Stretching zero-point energy of thioketene

Consider the 4 bonds of thioketene (SMILES C=C=S), leaving out all other motion: 1 is C–C (1.314 Å, a = 1.91 Å⁻¹); 2 is C–S (1.565 Å, a = 1.87 Å⁻¹); 3 and 4 are C–H (1.094 Å, a = 1.92 Å⁻¹). With Δrᵢ a bond's extension and aᵢ its Morse parameter, let xᵢ = aᵢΔrᵢ ∈ ℝ, pᵢ = −i∂/∂xᵢ and yᵢ = 1 − exp(−xᵢ). Wilson's kinetic matrix and B3LYP/def2-SVP force constants, rounded and without couplings under 0.4%, give symmetric matrices g and f. In cm⁻¹, H = p·gp + y·fy, with

p·gp = 10.2p₁² + 6.76p₂² + 66.8(p₃² + p₄²) − 10p₁p₂ − 5.3(p₁p₃ + p₁p₄) − 5p₃p₄,
y·fy = 70200y₁² + 58300y₂² + 38200(y₃² + y₄²) + 7300y₁y₂ + 1400(y₁y₃ + y₁y₄) − 690(y₂y₃ + y₂y₄).

Bound its lowest eigenvalue E. All claims are about this model, not about experiment.

Bounds, including any figure marked "at least", are rounded outwards (lower ones down, upper ones up); within lower bounds, ε and d·η/2 are rounded up, and the bonds' energies down, while the full N is shrunk slightly. The percentages below come from the printed numbers.

Uncoupled, each bond would be a Morse oscillator with energy √(gᵢᵢfᵢᵢ) − gᵢᵢ/4, in all 843.641 + 626.090 + 2·1580.723 = 4631.177. Since |2gᵢⱼpᵢpⱼ| ≤ ε(gᵢᵢpᵢ² + gⱼⱼpⱼ²) for ε = |gᵢⱼ|/√(gᵢᵢgⱼⱼ), and likewise for f, paying for the cross terms leaves the shares (0.193, 0.397, 0.86, 0.86) of the gᵢᵢ and (0.914, 0.926, 0.978, 0.978) of the fᵢᵢ. So E ≥ 354.91 + 379.96 + 2·1450.64 = 3636.15, and with one quantum in bond 1 the next level is at least 4343.01.

Completing a square with any vector field F(x) gives p·gp ≥ div F − F·g⁻¹F. Take F = N(y − η) for a matrix N with diagonal d, so that div F = Σdᵢ(1 − yᵢ), and put η = f⁻¹d/2. What remains is a quadratic form, and

E ≥ tr N − d·η/2 whenever f − Nᵀg⁻¹N ⪰ 0.

For N = diag(473.3, 342.5, 1486.6, 1486.6) that matrix has the pivots 34500, 23800, 3160, 1.24, and E ≥ 3789 − 30.08. The choice N = √(gf) makes the matrix vanish. Its trace is half the sum of the harmonic frequencies 899.0, 1847.5, 3141.4, 3254.1, which before their rounding is at least 4571.00. It has d = (803.45, 576.10, 1595.73, 1595.73) and η = (0.00505, 0.00487, 0.0208, 0.0208), whose unrounded values give d·η/2 ≤ 36.69. A rounded version that passes the test exactly is N = [803.44, −184.14, −39.56, −39.56; −237.18, 576.1, −7.11, −7.11; −61.58, −20.18, 1595.71, −31.31; −61.58, −20.18, −31.31, 1595.71], which gives 4534.27.

From above, take the product of exp(−bᵢ(1 − mᵢ)xᵢ + bᵢyᵢ), with b = (82.96, 92.87, 23.91, 23.91) and means ⟨y⟩ = m = (0.00534, 0.0053, 0.0209, 0.0209). Its energy is 2296.88 (kinetic) + 2297.32 (variances) + 37.38 (m·fm). Ritz's method multiplies it by polynomials in y. Each distance below is to the best opposite bound, 4534.31 or 4534.57, relative to the anharmonic correction 36.69.

method | bound | distance | time
N diagonal | ≥ 3758.92 | 2110% | 20 ms
N on bonds that meet (12 entries) | ≥ 4526.0 | 23% | 20 ms
N full (16 entries) | ≥ 4534.31 | 0.71% | 10 ms
degree 0 (1 function) | ≤ 4631.6 | 265% | 30 ms
degree 2 (15 functions) | ≤ 4542.4 | 22% | 30 ms
degree 4 (70 functions) | ≤ 4535.29 | 2.7% | 30 ms
degree 6 (210 functions) | ≤ 4534.64 | 0.90% | 50 ms
degree 8 (495 functions) | ≤ 4534.58 | 0.74% | 40 ms
degree 12 (1820 functions) | ≤ 4534.57 | 0.71% | 80 ms

Temple's inequality cannot start, since 4343.01 is 192 below the trial energy. So 4534.31 ≤ E ≤ 4534.57 for thioketene, and the uncoupled value is too high by at least 96.

Forcing some entries of N to zero, and maximizing its trace again, shows what the 4 kinds of pair with the largest |NᵢⱼNⱼᵢ| are worth; the loss is the fall in the lower bound. Couplings are relative to the geometric mean of the diagonal, and the correlation of the y's is the Ritz state's.

pairs | bonds | in g | in f | correlation | loss
(1,2) | C–C, C–S | −0.602 | 0.057 | −0.358 | 420
(1,3) (1,4) | C–C, C–H | −0.102 | 0.014 | −0.058 | 100
(3,4) | C–H, C–H | −0.037 | 0 | −0.019 | 60
(2,3) (2,4) | C–S, C–H | 0 | −0.007 | −0.001 | 8.3

For other masses, recalculate the full N, and the Ritz value at degree 12 with b and m adapted to the new g. A deuteron on bond 3 makes g₃₃ = 35.99 and 4113.98 ≤ E ≤ 4114.24.

Gaps and ratios use the printed bounds unless stated. Intermediate decimals and uncertified values are each rounded from full precision. The final lower bound is that of the full N, kept to eight decimals. The rounded N that is printed proves less.